Proving the ground-state spin of a square-planar d⁵ complex as the crystal field varies

The cluster has seven orbitals and nine electrons, with model parameters in eV:
- ion A: orbitals xz, yz, xy, z² and x²−y² at ε = −29.6, with x²−y² raised by 2; U = 8, J = 0.8
- ligand L: orbitals z² and x²−y² at ε = 0; no interaction
Each atom has Σ εᵢnᵢ + U Σ nᵢ↑nᵢ↓, plus Kanamori's (U − 5J/2)nᵢnⱼ − 2J Sᵢ·Sⱼ + J(c†ᵢ↑c†ᵢ↓cⱼ↓cⱼ↑ + h.c.) for each pair of its orbitals. The hopping −t Σσ (c†ᵢσ cⱼσ + h.c.) has t = 1.5 for A(z²)–L(z²); t = 2.55 for A(x²−y²)–L(x²−y²). Ligand orbitals are named after the d orbitals whose symmetry they share.

Let H(λ) be this Hamiltonian with λ eV added to the levels of A(z²) and A(x²−y²). E(S) is the finite model's lowest energy with nine electrons and total spin S. Which spin is lowest at each point of 0 ≤ λ ≤ 4?

Lower bounds are rounded down, intervals where the spin is proved are rounded inwards, and those that contain a crossing outwards. Percentages come from the printed intervals.

Values on a grid prove nothing in between, but each E is a minimum of functions linear in λ, and so is concave. It therefore lies above the chord through any two lower bounds, between their points, and below the straight line ⟨H(λ)⟩ of any one trial state, whose slope is that state's occupation of the raised orbitals. The lower bounds below come from verified Cholesky factorizations (the numbers of multiplets are 490 for S = 1/2, 224 for S = 3/2 and 21 for S = 5/2; 0.5 s in all), and the lines from the lowest state at each point, rounded upwards.

λ | E(1/2) ≥ | line above E(1/2) | E(3/2) ≥ | line above E(3/2) | E(5/2) ≥ | line above E(5/2)
0 | −88.8059 | −88.8058 + 0.8505λ | −90.7099 | −90.7098 + 1.5108λ | −91.3938 | −91.3937 + 2.1962λ
1 | −88.0754 | −88.7095 + 0.6343λ | −89.2435 | −90.6673 + 1.424λ | −89.2196 | −91.374 + 2.1545λ
2.4 | −87.3197 | −88.4203 + 0.4587λ | −87.3236 | −90.4987 + 1.3231λ | −86.2337 | −91.307 + 2.114λ
4 | −86.6983 | −88.007 + 0.3273λ | −85.2795 | −90.2274 + 1.2371λ | −82.8773 | −91.2119 + 2.0837λ

The lines above E(3/2) from λ = 1 and 2.4 meet at λ ≈ 1.67096, at a height of −88.2879. The nearest rival chord, under E(5/2), is at −87.7886 there and clears both ends too, so S = 3/2 on that whole interval. Between λ = 0 and 1, the chord under E(3/2) minus the line −91.3937 + 2.1962λ above E(5/2) goes from 0.6838 to −0.0460, which gives S = 5/2 from 0 up to 0.936. Between λ = 1 and 0, the chord under E(5/2) minus the line −90.6673 + 1.424λ above E(3/2) goes from 0.0237 to −0.7265, which gives S = 3/2 from 1 down to 0.9685. Between λ = 4 and 2.4, the chord under E(3/2) minus the line −88.007 + 0.3273λ above E(1/2) goes from 1.4183 to −0.10212, which gives S = 1/2 from 4 down to 2.508. The points were chosen one at a time, each near the middle of a long stretch that was still open. Using every interval's chords and the lines from its two ends, they decide this much:

point added | proved | share of the range left open
0 and 4 | S = 5/2 on (0, 0.81); S = 3/2 on (1.11, 2); S = 1/2 on (2.63, 4) | 23%
2.4 | S = 5/2 on (0, 0.87); S = 3/2 on (1.08, 2.4); S = 1/2 on (2.41, 4) | 5.5%
1 | S = 5/2 on (0, 0.9651); S = 3/2 on (0.9685, 2.4038); S = 1/2 on (2.4052, 4) | 0.12%

The sextet and the quartet cross somewhere in 0.9651 ≤ λ ≤ 0.9685. At λ = 1 their lines' slopes are 2.1545 and 1.424, so raising λ favours the quartet. The quartet and the doublet cross somewhere in 2.4038 ≤ λ ≤ 2.4052. At λ = 2.4 their lines' slopes are 1.3231 and 0.4587, so raising λ favours the doublet.